H₅⁴⁺ as a centred square: a lower bound from the local energy of a combination of Slater functions

An electron moves around these fixed nuclei, with positions (x, y, z) in bohr:
  1: charge 1 at (0, 0, 0)
  2: charge 1 at (3.6, 0, 0)
  3: charge 1 at (0, 3.6, 0)
  4: charge 1 at (−3.6, 0, 0)
  5: charge 1 at (0, −3.6, 0)
E is the ground-state energy. In atomic units, without the constant repulsion between the nuclei, H = −∇²/2 + V, where V is the sum over the nuclei of −(charge)/(distance from the nucleus). Write Δ for ∇².
A variational calculation with many Gaussians gives E ≈ −1.6244 (computed). The task is to prove a lower bound without a basis set.

Terms that are alike share a coefficient, and are written as sums:
  Σ is over all the nuclei
  Σ_A is over nucleus 1
  Σ_K is over the pairs (1, 2), (1, 3), (1, 4) and (1, 5), 3.6 apart
  Σ_L is over the pairs (2, 3), (2, 5), (3, 4) and (4, 5), 5.1 apart
  Σ_T is over the triples (1, 2, 3), (1, 2, 5), (1, 3, 4) and (1, 4, 5)
Inside a sum, a, b and d are the electron's distances from the first, second and third nucleus. So |∇a| = 1 and Δa = 2/a, and c = ∇a·∇b is the cosine of the angle between the directions to the two nuclei. Also r² = x² + y² + z².

For a positive function P, which may have cusps but no kink across a surface, the local energy of φ = P is
  W = Hφ/φ = V − ΔP/(2P).
For any state ψ, integration by parts gives ⟨ψ|H − W|ψ⟩ = ∫|∇ψ − ψ∇φ/φ|²/2 ≥ 0, so E ≥ inf W (Barta's inequality). If P is a linear combination of fixed functions, W ≥ a given bound is one linear constraint on the coefficients for each point, so the best bound comes from linear programs, and needs no integrals. Only a few constraints are active. Adding a multiple of f to P changes W at the rate ((V − W)f − Δf/2)/P. The sum of these rates, weighted by the active constraints' Lagrange multipliers, is the rate at which the best bound starts to change, so it gives the coefficient's sign. The exception is an f that outgrows P far away, as a negative coefficient would then make P negative. Limits are for ε → 0⁺. Where W diverges, the constraint is that its leading coefficient is not negative, and the rates are those of that coefficient. The rates use the printed coefficients. Multipliers and optimized values are only computed. The multipliers add up to 1, apart from those where W diverges, and negligible ones are left out. “Proved” means that P > 0 and W ≥ the bound were verified for all configurations by interval arithmetic on boxes, with 1/r as a coordinate far away, and with each pole bounded through its coefficient. Proved bounds are rounded down, and the gaps and their percentages come from the bounds and E as printed.

Far away, W tends to −k²/2 if P falls off as exp(−kr), so the bound can only approach E if k ≤ √(−2E) ≈ 1.80. Start with equal orbitals on all the nuclei, P = Σ(exp(−1.7a)). At a nucleus, W has a pole with coefficient 1.7/P minus the charge. For one nucleus of each kind:
  nucleus 1: P ≈ 1.009, coefficient 0.685
  nucleus 2: P ≈ 1.003, coefficient 0.695
No pole is negative, and E ≥ −2.34 is proved, which leaves a gap of 0.72 to the computed E. W is lowest at (1.5, 1.5, 0), 2.1 from nucleus 1, which is constraint (1).

Each new term comes from a scan of simple ones, with exponents and constants sized from the variational calculation. Every candidate in turn is added, with all the coefficients roughly optimized, and is set aside if that fails or makes them very large. One of the rest is picked by how close its bound comes to the computed E, with a penalty for a long formula. The other candidates shown are sampled afterwards, favouring those that gain, but leaving out any that beat it or nearly tie. Pairs of the candidates shown are tried too, though some may be skipped. A pair is kept only if it looks clearly better than those tried that include the term picked and have no tiny coefficient. The search also tries dropping a term that it added earlier. These tries are reported only when they are adopted.

Round 1. About 70 candidates are tried for a term βf, including these:
  f = Σ_L(exp(−0.85a − 0.85b)), Δf = Σ_L((−1.7/a − 1.7/b + 1.445(1 + c)) exp(−0.85a − 0.85b)).
  f = Σ_A(exp(−1.7a)/(5 + a)), Δf = Σ_A((−3.4/(a(5 + a)) + 2.89/(5 + a) − 2/(a(5 + a)²) + 3.4/(5 + a)² + 2/(5 + a)³) exp(−1.7a)).
  f = Σ_K((a + b) exp(−0.85a − 0.85b)), Δf = Σ_K((2/a − 1.7(a + b)/a + 2/b − 1.7(a + b)/b − 3.4(1 + c) + 1.445(1 + c)(a + b)) exp(−0.85a − 0.85b)). It outgrows P far away, so β ≥ 0.
  f = Σ_K(exp(−1.36a − 0.34b)), Δf = Σ_K((−2.72/a − 0.68/b + 0.1156(17 + 8c)) exp(−1.36a − 0.34b)).
  f = Σ_A(a exp(−3a)), Δf = Σ_A((2/a − 12 + 9a) exp(−3a)).
With all the coefficients optimized again:
  f | rate at (1) | best β | bound
  Σ_L(exp(−0.85a − 0.85b)) | 0.33 | 8.2 | −2.06
  Σ_A(exp(−1.7a)/(5 + a)) | −0.0089 | −3.8 | −2.29
  Σ_K((a + b) exp(−0.85a − 0.85b)) | 3.3 | 1.2 | −1.77
  Σ_K(exp(−1.36a − 0.34b)) | 0.53 | 11 | −2.06
  Σ_A(a exp(−3a)) | −0.083 | −1.3 | −2.25
Keep Σ_K((a + b) exp(−0.85a − 0.85b)), so that P = Σ(exp(−1.7a)) + β Σ_K((a + b) exp(−0.85a − 0.85b)).
With β = 1.3, E ≥ −1.767 is proved, which leaves a gap of 0.14.
At the optimum, the active constraint is:
  (1) (0, 0.01, 0.87), 0.87 from nucleus 1: multiplier 1

Round 2. About 70 candidates are tried for a term γf, including these:
  f = Σ_K(b² exp(−1.7a)), Δf = Σ_K((6 − 3.4b²/a + 2.89b² − 6.8bc) exp(−1.7a)). It outgrows P far away, so γ ≥ 0.
  f = Σ_K((a − b)² exp(−0.85a − 0.85b)), Δf = Σ_K((4(a − b)/a − 1.7(a − b)²/a − 4(a − b)/b − 1.7(a − b)²/b + 4(1 − c) + 1.445(1 + c)(a − b)²) exp(−0.85a − 0.85b)).
  f = exp(−3√(5 + r²)), Δf = (9r²/(5 + r²) + 3r²/((5 + r²)√(5 + r²)) − 9/√(5 + r²)) exp(−3√(5 + r²)).
  f = Σ_L(exp(−1.7a − 0.85b) + exp(−0.85a − 1.7b)), Δf = Σ_L((−3.4/a − 1.7/b + 0.7225(5 + 4c)) exp(−1.7a − 0.85b) + (−1.7/a − 3.4/b + 0.7225(5 + 4c)) exp(−0.85a − 1.7b)).
  f = z² exp(−1.7√(2 + r²))/(2 + r²), Δf = (2/(2 + r²) − 11.9z²/((2 + r²)√(2 + r²)) − 14z²/(2 + r²)² + 2.89r²z²/(2 + r²)² + 8.5r²z²/((2 + r²)²√(2 + r²)) + 8r²z²/(2 + r²)³) exp(−1.7√(2 + r²)).
With all the coefficients optimized again:
  f | rate at (1) | best γ | bound
  Σ_K(b² exp(−1.7a)) | 0.75 | 0.14 | −1.752
  Σ_K((a − b)² exp(−0.85a − 0.85b)) | 0.26 | 3.0 | −1.687
  exp(−3√(5 + r²)) | 0.00076 | 82 | −1.720
  Σ_L(exp(−1.7a − 0.85b) + exp(−0.85a − 1.7b)) | −0.0015 | −9.9 | −1.753
  z² exp(−1.7√(2 + r²))/(2 + r²) | 0.064 | 0.15 | −1.757
Keep Σ_K((a − b)² exp(−0.85a − 0.85b)), so that P = Σ(exp(−1.7a)) + β Σ_K((a + b) exp(−0.85a − 0.85b)) + γ Σ_K((a − b)² exp(−0.85a − 0.85b)).
With γ = 3 and β = 12.6, E ≥ −1.688 is proved, which leaves a gap of 0.064.
At the optimum, the active constraints are:
  (1) (0, 1.4, 0), 1.4 from nucleus 1: multiplier 0.55
  (2) (0, 0, 0.7), 0.70 from nucleus 1: multiplier 0.45
  (3) (ε, 0, 0), on nucleus 1: the coefficient of 1/ε in W, multiplier 0.16

Round 3. About 70 candidates are tried for a term δf, including these:
  f = Σ_A(a exp(−6a)), Δf = Σ_A((2/a − 24 + 36a) exp(−6a)).
  f = z² exp(−3√(2 + r²)), Δf = (2 + 9r²z²/(2 + r²) + 3r²z²/((2 + r²)√(2 + r²)) − 21z²/√(2 + r²)) exp(−3√(2 + r²)).
  f = Σ_L(ab exp(−0.85a − 0.85b)), Δf = Σ_L((2a/b + 2b/a − 1.7a(2 + c) − 1.7b(2 + c) + 2c + 1.445ab(1 + c)) exp(−0.85a − 0.85b)). It outgrows P far away, so δ ≥ 0.
  f = Σ_A(exp(−1.7a)), Δf = Σ_A((2.89 − 3.4/a) exp(−1.7a)).
  f = Σ_L((a + b) exp(−0.85a − 0.85b)), Δf = Σ_L((2/a − 1.7(a + b)/a + 2/b − 1.7(a + b)/b − 3.4(1 + c) + 1.445(1 + c)(a + b)) exp(−0.85a − 0.85b)).
  f = Σ_L(exp(−0.34a − 1.36b) + exp(−1.36a − 0.34b)), Δf = Σ_L((−0.68/a − 2.72/b + 0.1156(17 + 8c)) exp(−0.34a − 1.36b) + (−2.72/a − 0.68/b + 0.1156(17 + 8c)) exp(−1.36a − 0.34b)).
With all the coefficients optimized again:
  f | rates at (1), (2), (3) | weighted sum | best δ | bound
  Σ_A(a exp(−6a)) | −0.00067, −0.0047, −0.059 | −0.012 | no gain (meaning under about 1% of what is left to gain)
  z² exp(−3√(2 + r²)) | −0.00053, 0.0014, 0 | 0.00034 | no gain
  Σ_L(ab exp(−0.85a − 0.85b)) | 0.00042, −0.010, −0.0068 | −0.0054 | no gain
  Σ_A(exp(−1.7a)) | −0.0083, 0.0056, 0.042 | 0.0047 | 0.41 | −1.686
  Σ_L((a + b) exp(−0.85a − 0.85b)) | −0.0011, −0.0066, −0.0038 | −0.0042 | −1.3 | −1.681
  Σ_L(exp(−0.34a − 1.36b) + exp(−1.36a − 0.34b)) | −0.0028, −0.0026, −0.0010 | −0.0029 | −4.0 | −1.675
Keep Σ_L(exp(−0.34a − 1.36b) + exp(−1.36a − 0.34b)), so that P = Σ(exp(−1.7a)) + β Σ_K((a + b) exp(−0.85a − 0.85b)) + γ Σ_K((a − b)² exp(−0.85a − 0.85b)) + δ Σ_L(exp(−0.34a − 1.36b) + exp(−1.36a − 0.34b)).
With δ = −4, γ = 1.3 and β = 5.7, E ≥ −1.676 is proved, which leaves a gap of 0.052.
At the optimum, the active constraints are:
  (1) (0, 0, 1.2), 1.2 from nucleus 1: multiplier 0.88
  (2) (1.6, 0, 0), 1.6 from nucleus 1: multiplier 0.09
  (3) (0.4, 3.7, 0), 0.41 from nucleus 3: multiplier 0.03

Round 4. So far k = 1.7. Try other values in P = Σ(exp(−ka)) + β Σ_K((a + b) exp(−0.5ka − 0.5kb)) + γ Σ_K((a − b)² exp(−0.5ka − 0.5kb)) + δ Σ_L(exp(−0.8ka − 0.2kb) + exp(−0.2ka − 0.8kb)), optimizing the coefficients for each:
  k = 1.2: −1.771
  k = 1.4: −1.750
  k = 1.5: −1.724
  k = 1.6: set aside (meaning that the optimization failed, or made a coefficient far larger)
  k = 1.7: −1.675
  k = 1.8: set aside
So k stays at 1.7.

Round 5. About 70 candidates are tried for a term ηf, including these:
  f = z² exp(−1.7√(2 + r²))/(2 + r²).
  f = exp(−1.7√(2 + r²)), Δf = (2.89r²/(2 + r²) + 1.7r²/((2 + r²)√(2 + r²)) − 5.1/√(2 + r²)) exp(−1.7√(2 + r²)).
  f = Σ_T((a + b + d) exp(−0.57a − 0.57b − 0.57d)).
  f = Σ_L(exp(−1.7a − 0.85b) + exp(−0.85a − 1.7b)).
  f = Σ_K(exp(−1.7a)/(1 + b)), Δf = Σ_K((−3.4/(a(1 + b)) + 2.89/(1 + b) − 2/(b(1 + b)²) + 3.4c/(1 + b)² + 2/(1 + b)³) exp(−1.7a)).
With all the coefficients optimized again:
  f | rates at (1), (2), (3) | weighted sum | best η | bound
  z² exp(−1.7√(2 + r²))/(2 + r²) | 0.018, −0.0033, −0.000082 | 0.016 | 0.69 | −1.667
  exp(−1.7√(2 + r²)) | 0.0070, 0.00012, −0.0030 | 0.0061 | 2.9 | −1.661
  Σ_T((a + b + d) exp(−0.57a − 0.57b − 0.57d)) | −0.0029, 0.032, −0.087 | −0.0023 | −0.83 | −1.674
  Σ_L(exp(−1.7a − 0.85b) + exp(−0.85a − 1.7b)) | −0.000337, −0.000576, 0.0119 | 0.0000086 | no gain
  Σ_K(exp(−1.7a)/(1 + b)) | −0.017, −0.014, −0.0049 | −0.016 | −0.73 | −1.665
Keep exp(−1.7√(2 + r²)), so that P = Σ(exp(−1.7a)) + β Σ_K((a + b) exp(−0.85a − 0.85b)) + γ Σ_K((a − b)² exp(−0.85a − 0.85b)) + δ Σ_L(exp(−0.34a − 1.36b) + exp(−1.36a − 0.34b)) + η exp(−1.7√(2 + r²)).
With η = 3, δ = −3.4, γ = 1 and β = 4.91, E ≥ −1.663 is proved, which leaves a gap of 0.039.

In all, P = Σ(exp(−1.7a)) + 4.91 Σ_K((a + b) exp(−0.85a − 0.85b)) + Σ_K((a − b)² exp(−0.85a − 0.85b)) − 3.4 Σ_L(exp(−0.34a − 1.36b) + exp(−1.36a − 0.34b)) + 3 exp(−1.7√(2 + r²))
gives E ≥ −1.663. The gap is 2.4% of the binding energy, −E.